Energy bounds for the spin-½ Heisenberg chain with bonds from the substitution A → ABB, B → AA

An infinite chain has spins Sₙ of length ½ (ħ = 1). A bond of type A adds 0.5 Sₙ·Sₙ₊₁ to H, and one of type B adds Sₙ·Sₙ₊₁. The letters are those of the infinite word that A → ABB, B → AA generates. Bound the ground-state energy per site, e.

Bounds are rounded outwards (lower ones down, upper ones up). Gaps come from the printed bounds.

The word begins ABBAAAAABBABBABBABBABBAA. The letter counts transform by [[1, 2], [2, 0]], with leading eigenvalue (1 + √17)/2, so A and B have frequencies (−3 + √17)/2 and (5 − √17)/2. Counting longer words in the substituted ones gives theirs likewise. Share each term equally among the windows of three spins that hold it. H is the sum of the windows' operators, so e is at least the mean of their lowest levels.

bonds | frequency | operator | lowest level
AA | (−11 + 3√17)/4 | 0.25 S₁·S₂ + 0.25 S₂·S₃ | −0.25
AB | (5 − √17)/4 | 0.25 S₁·S₂ + 0.5 S₂·S₃ | −(3 + 2√3)/16 ≈ −0.4040
BA | (5 − √17)/4 | 0.5 S₁·S₂ + 0.25 S₂·S₃ | −(3 + 2√3)/16 ≈ −0.4040
BB | (5 − √17)/4 | 0.5 S₁·S₂ + 0.5 S₂·S₃ | −0.5

So e ≥ −0.3724.

On four spins equal shares give −0.3915. Shares may depend on the word, if they still add up along the chain. These optimized and rounded ones do better:

bonds | frequency | operator | lowest level
AAA | (−33 + 9√17)/16 | 0.1 S₁·S₂ + 0.3 S₂·S₃ + 0.1 S₃·S₄ | −(5 + 2√7)/40 ≈ −0.2573
AAB | (−11 + 3√17)/16 | 0.1 S₁·S₂ + 0.35 S₂·S₃ + 0.2 S₃·S₄ | −(13 + 2√43)/80 ≈ −0.3264
ABB | (5 − √17)/4 | 0.05 S₁·S₂ + 0.45 S₂·S₃ + 0.35 S₃·S₄ | −(17 + 2√73)/80 ≈ −0.4261
BAA | (−11 + 3√17)/16 | 0.2 S₁·S₂ + 0.35 S₂·S₃ + 0.1 S₃·S₄ | −(13 + 2√43)/80 ≈ −0.3264
BAB | (31 − 7√17)/16 | 0.2 S₁·S₂ + 0.4 S₂·S₃ + 0.2 S₃·S₄ | −0.4
BBA | (5 − √17)/4 | 0.35 S₁·S₂ + 0.45 S₂·S₃ + 0.05 S₃·S₄ | −(17 + 2√73)/80 ≈ −0.4261

So e ≥ −0.3623.

On five spins equal shares give −0.3552. These optimized and rounded ones do better:

bonds | frequency | operator | lowest level
AAAA | (−11 + 3√17)/8 | 0.05 S₁·S₂ + 0.2 S₂·S₃ + 0.2 S₃·S₄ + 0.05 S₄·S₅ | −(5 + 2√5)/40 ≈ −0.2368
AAAB | (−11 + 3√17)/16 | 0.05 S₁·S₂ + 0.1 S₂·S₃ + 0.1 S₃·S₄ + 0.05 S₄·S₅ | −(2 + √13)/40 ≈ −0.1401
AABB | (−11 + 3√17)/16 | 0.15 S₁·S₂ + 0.25 S₂·S₃ + 0.35 S₃·S₄ + 0.25 S₄·S₅ | −0.4704
ABBA | (5 − √17)/4 | 0.1 S₁·S₂ + 0.35 S₂·S₃ + 0.35 S₃·S₄ + 0.1 S₄·S₅ | −0.4246
BAAA | (−11 + 3√17)/16 | 0.05 S₁·S₂ + 0.1 S₂·S₃ + 0.1 S₃·S₄ + 0.05 S₄·S₅ | −(2 + √13)/40 ≈ −0.1401
BABB | (31 − 7√17)/16 | 0.1 S₁·S₂ + 0.15 S₂·S₃ + 0.3 S₃·S₄ + 0.25 S₄·S₅ | −0.3806
BBAA | (−11 + 3√17)/16 | 0.25 S₁·S₂ + 0.35 S₂·S₃ + 0.25 S₃·S₄ + 0.15 S₄·S₅ | −0.4704
BBAB | (31 − 7√17)/16 | 0.25 S₁·S₂ + 0.3 S₂·S₃ + 0.15 S₃·S₄ + 0.1 S₄·S₅ | −0.3806

So e ≥ −0.3399.

From above, cut the chain into blocks in symmetrized ground states, so that cut bonds average to zero. For example, open blocks have ground energies −0.375 for A, −0.750 for B, −0.808 for AAA, −1.161 for AAB, −1.286 for ABB and −1.526 for BAB. Optimized cuts give e ≤ −0.269 for blocks of up to 2 spins, −0.297 for 4, −0.311 for 6, −0.313 for 8, −0.316 for 10, −0.317 for 12 and −0.318 for 14. With up to six, the main blocks are BBABB (40% of the spins), BBAAA (18%) and AAA (12%). After 7 substitutions A and B become blocks of 803 and 622 spins that tile the chain with the frequencies of A and B. On them, matrix-product states of bond dimension 16 have energies of at most −262.46 and −198.55, so the mean energy over the mean length gives e ≤ −0.3239.

In the optimized lower bounds below, each window may pass to the next any operator on their common spins, which can beat the shares printed above. A gap is the distance to −0.3239, as a fraction of |e| ≈ 0.3239.

spins | words | equal shares | gap | optimized | gap | time
3 | 4 | −0.3724 | 15% | −0.3724 | 15% | 0.1 s
4 | 6 | −0.3915 | 21% | −0.360 | 11% | 0.2 s
5 | 8 | −0.3552 | 9.7% | −0.3392 | 4.7% | 0.5 s
6 | 10 | −0.364 | 12% | −0.3391 | 4.7% | 0.6 s
7 | 12 | −0.348 | 7.4% | −0.3314 | 2.3% | 1 s
8 | 14 | −0.352 | 8.7% | −0.3312 | 2.3% | 7 s

Hence −0.3312 ≤ e ≤ −0.3239. The lower bound comes from the optimized windows of eight spins in this table, by a separate certificate that is not printed.